A quantum dot of 14 unit cubes in three layers

Layer 1:
· · A · · ·
· B C · D ·
· · · · · ·

Layer 2:
· · E · · ·
· F G H I J
K L M · · ·

Layer 3:
· · · · · ·
· · N · · ·
· · · · · ·

Layers are stacked along z, with x to the right and y up the page. Bound the lowest eigenvalue λ of the continuum −∇² in the union of A to N, with ψ = 0 on its surface. How much does λ rise when one cube is removed?

Bounds, including those on each rise, are rounded outwards (lower ones down, upper ones up). Gaps and rises come from the printed bounds.

Enlarging the dot lowers λ, so the enclosing 6×3×3 box gives λ ≥ π²(1/36 + 1/9 + 1/9) ≥ 2.467. The ball of the same volume 14, with a radius just under 1.4952, lies lower too (Faber–Krahn), so λ ≥ π²/1.4952² ≥ 4.414. Along a wall-to-wall chord of length ℓ, the kinetic energy is at least π²/ℓ² per unit probability. Summed over the axis-parallel chords through a point, 1/ℓ² is 1/25 + 1/9 + 1/9 = 59/225 in G; 1/25 + 1/4 + 1/4 = 27/50 in F; 1/9 + 1/4 + 1/4 = 11/18 in C; 1/9 + 1/9 + 1 = 11/9 in M; 1/25 + 1/4 + 1 = 129/100 in I; 1/9 + 1/4 + 1 = 49/36 in E and L; and no less in A, B, D, H, J, K and N. So λ ≥ 59π²/225 ≥ 2.588.

A plane section, which costs at least its own lowest level (certified separately), can replace two of the chords. Each cube then pays for its section and for the chord normal to it.

normal | sections and their lower bounds | a cheapest cube | λ ≥
x | ACEGMN 4.31; BFL 9.58; DI 12.33; H, J, K 19.73 | G: 4.31 + π²/25 | 4.70
y | BCDFGHIJN 4.30; KLM 10.96; AE 12.33 | G: 4.30 + π²/9 | 5.39
z | EFGHIJKLM 4.16; ABC 9.58; D, N 19.73 | G: 4.16 + π²/9 | 5.25

The inscribed 1×2×2 box ACEG gives λ ≤ 3π²/2 ≤ 14.81. A better trial state mixes the normalized ground states of four boxes, each extended by zero: u₁ on ACEG (1×2×2, level 14.81), u₂ on BCFG (2×1×2, level 14.81), u₃ on FGLM (2×2×1, level 14.81) and u₄ on KLM (3×1×1, level 20.84). Where they overlap, (∫uᵢuⱼ, ∫∇uᵢ·∇uⱼ) is (0.360, 2.67) for u₁u₂ and u₂u₃; (0.114, 0.283) for u₁u₃; (0.487, 6.53) for u₃u₄. These are rounded to the safe side, and ψ = 9u₁ + 10u₂ + 9u₃ − u₄ has ∫ψ² ≥ 402.302 and ∫|∇ψ|² ≤ 4790.566, so λ ≤ 11.91.

Hersch's method gives each shared face its own number p, and adds p∫ψ² over that face to the energy on one side and −p∫ψ² on the other, which changes nothing in total. Each cube then separates into intervals with these Robin coefficients at their ends (∞ at walls), and λ is at least the lowest cube's level. The table gives each interval's two coefficients and its ground state, with rounded constants and coordinates measured within the cube, and adds up the exact levels, each rounded down.

cube | x ends: ground state | y | z | level ≥
A | (∞, ∞): sin(πx) | (−1.7, ∞): sinh(1.55(1−y)) | (∞, −0.5): sin(1.17z) | 9.86 − 2.42 + 1.35 = 8.79
B | (∞, −1.1): sinh(0.553x) | (∞, ∞): sin(πy) | (∞, −1.2): sinh(0.790z) | −0.31 + 9.86 − 0.63 = 8.92
C | (1.1, ∞): sin(2.06(1−x)) | (∞, 1.7): sin(2.22y) | (∞, −1.1): sinh(0.553z) | 4.24 + 4.94 − 0.31 = 8.87
D | (∞, ∞): sin(πx) | (∞, ∞): sin(πy) | (∞, −3.3): sinh(3.29z) | 9.86 + 9.86 − 10.83 = 8.89
E | (∞, ∞): sin(πx) | (−2.1, ∞): sinh(2.03(1−y)) | (0.5, ∞): sin(1.84(1−z)) | 9.86 − 4.12 + 3.37 = 9.11
F | (∞, −1.1): sinh(0.553x) | (1.5, ∞): sin(2.17(1−y)) | (1.2, ∞): sin(2.09(1−z)) | −0.31 + 4.72 + 4.37 = 8.78
G | (1.1, 3.3): sin(1.68(1−x) + 0.47) | (2.1, 2.1): cos(1.75y − 0.88) | (1.1, 3.3): sin(1.68(1−z) + 0.47) | 2.82 + 3.06 + 2.82 = 8.70
H | (−3.3, 2.7): cosh(3.30(1−x) + 1.2) | (∞, ∞): sin(πy) | (∞, ∞): sin(πz) | −10.90 + 9.86 + 9.86 = 8.82
I | (−2.7, 3.3): sinh(2.70(1−x) + 1.1) | (∞, ∞): sin(πy) | (3.3, ∞): sin(2.49(1−z)) | −7.28 + 9.86 + 6.22 = 8.80
J | (−3.3, ∞): sinh(3.29(1−x)) | (∞, ∞): sin(πy) | (∞, ∞): sin(πz) | −10.83 + 9.86 + 9.86 = 8.89
K | (∞, −3.3): sinh(3.29x) | (∞, ∞): sin(πy) | (∞, ∞): sin(πz) | −10.83 + 9.86 + 9.86 = 8.89
L | (3.3, −0.5): sin(0.764x + 0.23) | (∞, −1.5): sinh(1.29y) | (∞, ∞): sin(πz) | 0.58 − 1.66 + 9.86 = 8.78
M | (0.5, ∞): sin(1.84(1−x)) | (∞, −2.1): sinh(2.03y) | (∞, ∞): sin(πz) | 3.37 − 4.12 + 9.86 = 9.11
N | (∞, ∞): sin(πx) | (∞, ∞): sin(πy) | (−3.3, ∞): sinh(3.29(1−z)) | 9.86 + 9.86 − 10.83 = 8.89

Hence λ ≥ 8.70, set by G, which beats the planes' 5.39. Subdividing tightens this. Each row below uses the optimal p on its grid for the lower bound, and Rayleigh–Ritz with piecewise triquadratic functions for the upper one. Graded parts grow as 1:3:5 from both ends.

parts per side | numbers p | functions | lower | upper | gap/upper | time
1 | 16 | 33 | 8.81 | 10.33 | 15% | 8 ms
2 equal | 232 | 531 | 9.08 | 10.13 | 10% | 30 ms
4 equal | 2272 | 5607 | 9.48 | 10.02 | 5.4% | 0.3 s
4 graded | 2272 | 5607 | 9.62 | 9.98 | 3.6% | 0.4 s
6 graded | 8136 | 20603 | 9.77 | 9.96 | 1.9% | 3.0 s

Removing a cube can only raise λ. The same method encloses the new level, here for seven of the cubes, favouring the well-occupied ones, beside the (uncertified) probability that each held before. Rises are measured from [9.77, 9.96].

removed | probability | lower | upper | rise
A | 2.9% | 10.30 | 10.67 | 3.4% to 9.3%
B | 4.8% | 10.79 | 11.19 | 8.3% to 15%
C | 14% | 12.10 | 12.48 | 21% to 28%
F | 14% | 12.16 | 12.54 | 22% to 29%
G, which cuts off N and DHIJ | 48% | 16.69 | 17.13 | 67% to 76%
M | 5.0% | 10.87 | 11.20 | 9.1% to 15%
N | 1.3% | 10.19 | 10.49 | 2.3% to 7.4%